22 strictly correlated electrons in a Gaussian cloud

In continuous three-dimensional space, 22 electrons have a density ρ ∝ exp(−r²). Pairs at distance d repel with w = exp(−d/5)/d. V is the least mean repulsion of any plan, a joint distribution of the 22 positions with density ρ.

Bounds on V are rounded outwards (lower ones down, upper ones up), and percentages come from the printed numbers unless stated otherwise.

A first bound uses only ∫r²ρ = 22·1.5 = 33. As Σ_{i<j} d² = 22Σ|r_i|² − |Σr_i|², the mean d² of the 231 pairs is at most (2/21)·33 ≈ 3.14, and since w is falling and convex in d², V is at least 231 times w at that d²: V ≥ 91.

Upper bounds. The mean number N(r) within r is 1, 2, … at r = 0.405, 0.522, 0.608, 0.682, 0.748, 0.809, 0.867, 0.923, 0.978, 1.03, 1.09, 1.14, 1.20, 1.26, 1.33, 1.40, 1.47, 1.56, 1.66, 1.80, 2.00. Cut ρ into 2200 thin shells of equal weight, deal them into 100 equally likely configurations, optimize each one's angles and rotate it at random. Placing electrons at N(r) = t, 1 + t, 2 + t, … for 0 < t < 1 gives V ≤ 122.222, the zigzag t, 2 − t, 2 + t, 4 − t, 4 + t, … gives 122.122, and annealing the deal gives 122.067 (22 s).

Lower bounds. Suppose w ≥ g = u(r) + u(r′) + Σ_{l≤L} K_l(r, r′) P_l(cos θ) at all radii and mutual angles θ, where each kernel K_l is positive semidefinite. Summed over all pairs and self-pairs, its term is a sum of squared multipole moments, which average at least those of ρ (zero for l > 0). So V ≥ 21∫ρu + ½∬ρρK₀ − ½Σ∫ρK_l(r, r). A semidefinite program finds g in 22 radial splines, and interval arithmetic checks it everywhere, lowering it slightly where needed. Gaps to the best plan are relative to its repulsion:
L | unknowns | V ≥ | gap | time | g at r = r′ = 1.1
0 | 253 | 75.293 | 38% | 3 s | 0.293
1 | 506 | 109.257 | 10% | 6 s | 0.470 + 0.278 cos θ
2 | 759 | 117.078 | 4.1% | 11 s | 0.528 + 0.364 cos θ + 0.129 P₂
3 | 1012 | 120.727 | 1.1% | 16 s | 0.571 + 0.448 cos θ + 0.226 P₂ + 0.089 P₃
4 | 1265 | 121.673 | 0.32% | 14 s | 0.591 + 0.489 cos θ + 0.282 P₂ + 0.133 P₃ + 0.042 P₄
6 | 1771 | 121.910 | 0.13% | 18 s | 0.603 + 0.515 cos θ + 0.318 P₂ + 0.167 P₃ + 0.070 P₄ + 0.019 P₅
8 | 2277 | 121.912 | 0.13% | 37 s | 0.603 + 0.514 cos θ + 0.318 P₂ + 0.167 P₃ + 0.070 P₄ + 0.019 P₅
Terms of g under 0.0005 in size are left out.

So 121.912 ≤ V ≤ 122.067. What follows is uncertified. In the best plan, multipole fluctuations account for 4% of the unrounded gap (l = 2), 6% (l = 3), 9% (l = 4), 5% (l = 5) and 2% (l = 6). The rest is any other l, w − g on the plan's pairs, and discretization.

The bound's derivative approximates the Kantorovich potential v = δV/δρ; a trap −v would balance the repulsion. The last three columns are averages over the best plan, for an electron at r and for the count within r:
r | N(r) | ρ | v − v(2.4) | outward force | distance to nearest neighbour | count's variance
0.23 | 0.20 | 3.7 | 12.3 | 3.1 | 0.74 | 0.2
0.34 | 0.61 | 3.5 | 11.9 | 4.4 | 0.74 | 0.2
0.6 | 2.89 | 2.8 | 10.4 | 6.8 | 0.75 | 0.8
0.76 | 5.20 | 2.2 | 9.25 | 7.5 | 0.75 | 0.6
0.9 | 7.59 | 1.8 | 8.17 | 7.8 | 0.79 | 1.6
1 | 9.41 | 1.5 | 7.40 | 7.7 | 0.78 | 1.5
1.2 | 12.97 | 0.94 | 5.89 | 7.2 | 0.91 | 1.1
1.3 | 14.59 | 0.73 | 5.19 | 6.9 | 0.92 | 2.8
1.5 | 17.33 | 0.42 | 3.90 | 6.0 | 1.0 | 0.5
1.7 | 19.30 | 0.22 | 2.78 | 5.2 | 1.2 | 0.7
2.1 | 21.30 | 0.048 | 1.01 | 3.8 | 1.4 | 0.5
2.4 | 21.80 | 0.012 | 0 | 3.0 | 1.6 | 0.2

How closely the rounded series for g follow w at r = r′ = 1.1:
θ | w | L = 1 | L = 2 | L = 4 | L = 8
15° | 3.288 | 0.739 | 0.996 | 1.453 | 1.578
30° | 1.567 | 0.711 | 0.924 | 1.235 | 1.299
45° | 1.004 | 0.667 | 0.818 | 0.967 | 0.981
60° | 0.730 | 0.609 | 0.694 | 0.730 | 0.729
75° | 0.571 | 0.542 | 0.571 | 0.565 | 0.568
90° | 0.471 | 0.470 | 0.464 | 0.466 | 0.470
105° | 0.404 | 0.398 | 0.382 | 0.404 | 0.404
120° | 0.359 | 0.331 | 0.330 | 0.357 | 0.357
150° | 0.308 | 0.229 | 0.293 | 0.302 | 0.308
180° | 0.293 | 0.192 | 0.293 | 0.293 | 0.291

Each program's dual is a relaxed pair distribution. In any plan 22 + 2⟨Σ_{i<j} P_l(cos θ)⟩ is a mean square, but these distributions need to keep it nonnegative only for l ≤ L:
l | L = 1 | L = 2 | L = 4 | L = 8 | plan
1 | 0.1 | 0.1 | 0.3 | 0.2 | 0.2
2 | −203 | 1.2 | 0.3 | 0.5 | 0.6
3 | 52 | −205 | 1.7 | 0.5 | 1.8
4 | 185 | 177 | 9 | 10 | 10
5 | −15 | 13 | −62 | 2.3 | 3
6 | −104 | 151 | 125 | 14 | 28